Bosons with frustrated hopping on the honeycomb lattice with second neighbours at filling 1/2

Each site of the infinite honeycomb lattice with second neighbours (short bonds to first and long bonds to second neighbours) holds any number of bosons, n = b†b. A site has 3 short bonds and 6 long bonds.
H = Σ_short K_ij + ½ Σ_long K_ij + Σ u_i, with K_ij = b_i†b_j + h.c. and u = 10n(n − 1).
Bound e, the lowest energy per site at mean density ⟨n⟩ = 1/2.

Bounds and percentage ranges are rounded outwards (lower ends down, upper ends up). Gaps and other percentages come from the printed numbers.

Anderson's bound writes H as a sum of overlapping cluster Hamiltonians h, each at least its lowest level. Single bonds need no chemical potential here. Each h conserves N = Σ n, so small N can be diagonalized (levels at or near the minimum are rounded down, to certified floors). For the tail of large N, h is bounded by a sum of one-site floors, since ±K_ij ≤ n_i + n_j.
A short bond has h = K₁₂ + (1/6)(u₁ + u₂). On |0, 2⟩, |1, 1⟩, |2, 0⟩ it is [10/3, √2, 0; √2, 0, √2; 0, √2, 10/3]. For N = 0…2 the lowest levels are 0, −1.0001, −0.937. For whole n the floor is (5/3)n² − (8/3)n ≥ 2n − 3 on each end, so h ≥ 2N − 6, which is at least 0 from N = 3 on.
A long bond has 1/2 times the h of a short bond.
So e ≥ 3/2 × (−1.0001) + 3 × (−0.5001) ≥ −3.001.

Trial states bound e from above. The best Gutzwiller product of one-site states that was found has probabilities P(0), P(1), … ≈ 0.503, 0.495, 0.002, <0.001, … with |⟨b⟩| = 0.55; its phases are optimized over a 4-site cell. From its unrounded amplitudes, on-site energy 0.0529 and hopping −0.6048 give e ≤ −0.551. Products of clusters of 2 sites, holding 1/3 of the short bonds, give −0.605. Those of 3 sites, holding 4/9 of the short bonds and 1/9 of the long bonds, give −0.604. Those of 4 sites, holding 1/2 of the short bonds and 1/4 of the long bonds, give −0.613.

In the table, a cluster's bonds first have equal weights within a class, each with its share of its ends. Then each u, n and bond gets its own weight. The chemical potential is optimized for every entry. Sectors up to the listed N are certified one by one. A 4-clique is four mutually bonded sites. Gaps from the reweighted bounds to −0.613 are relative to T = 0.662, the size of the hopping energy in the cluster product.
clusters | sites | N ≤ | states in the largest sector | e ≥ (equal) | e ≥ (reweighted) | gap | seconds
bonds | 2, 2 | 24 | 25 | −3.001 | −3.001 | 361% | 0.2
pairs of adjacent bonds of one class | 3, 3 | 5 | 21 | −2.460 | −2.459 | 279% | 0.1
triangles | 3, 3, 3 | 5 | 21 | −1.599 | −1.127 | 78% | 0.2
4-cliques | 4 | 6 | 84 | −1.001 | −1.001 | 59% | 0.1

For the 4-cliques, leaving the weights of n or of u unoptimized gives −1.001 or −1.001. With all weights free, also making equivalent sites agree on every P(n) up to n = 4 adds nothing visible. At the reweighted optimum (−1.001) the 4-site cluster has N = 2, and P(n) ≈ 0.500, 0.500, <0.001, … on a site of degree 3, against 0.503, 0.495, 0.002, <0.001, … in the cluster product. Thus −1.001 ≤ e ≤ −0.613, and the Gutzwiller bound is too high by 9.3% to 68% of T.

With the hopping scaled by s, using reweighted 4-cliques:
s | e ≥ | Gutzwiller e ≤ | its largest |⟨b⟩|
1/4 | −0.251 | −0.128 | 0.51
1/2 | −0.501 | −0.262 | 0.53
3/4 | −0.751 | −0.403 | 0.54
5/4 | −1.251 | −0.706 | 0.56
3/2 | −1.501 | −0.867 | 0.57
2 | −2.001 | −1.208 | 0.59
As e is concave in s, the true hopping energy at s = 1 is at least (−2.001 + 0.613)/1 = −1.388 and at most (−0.613 + 0.251)/0.75 < −0.482.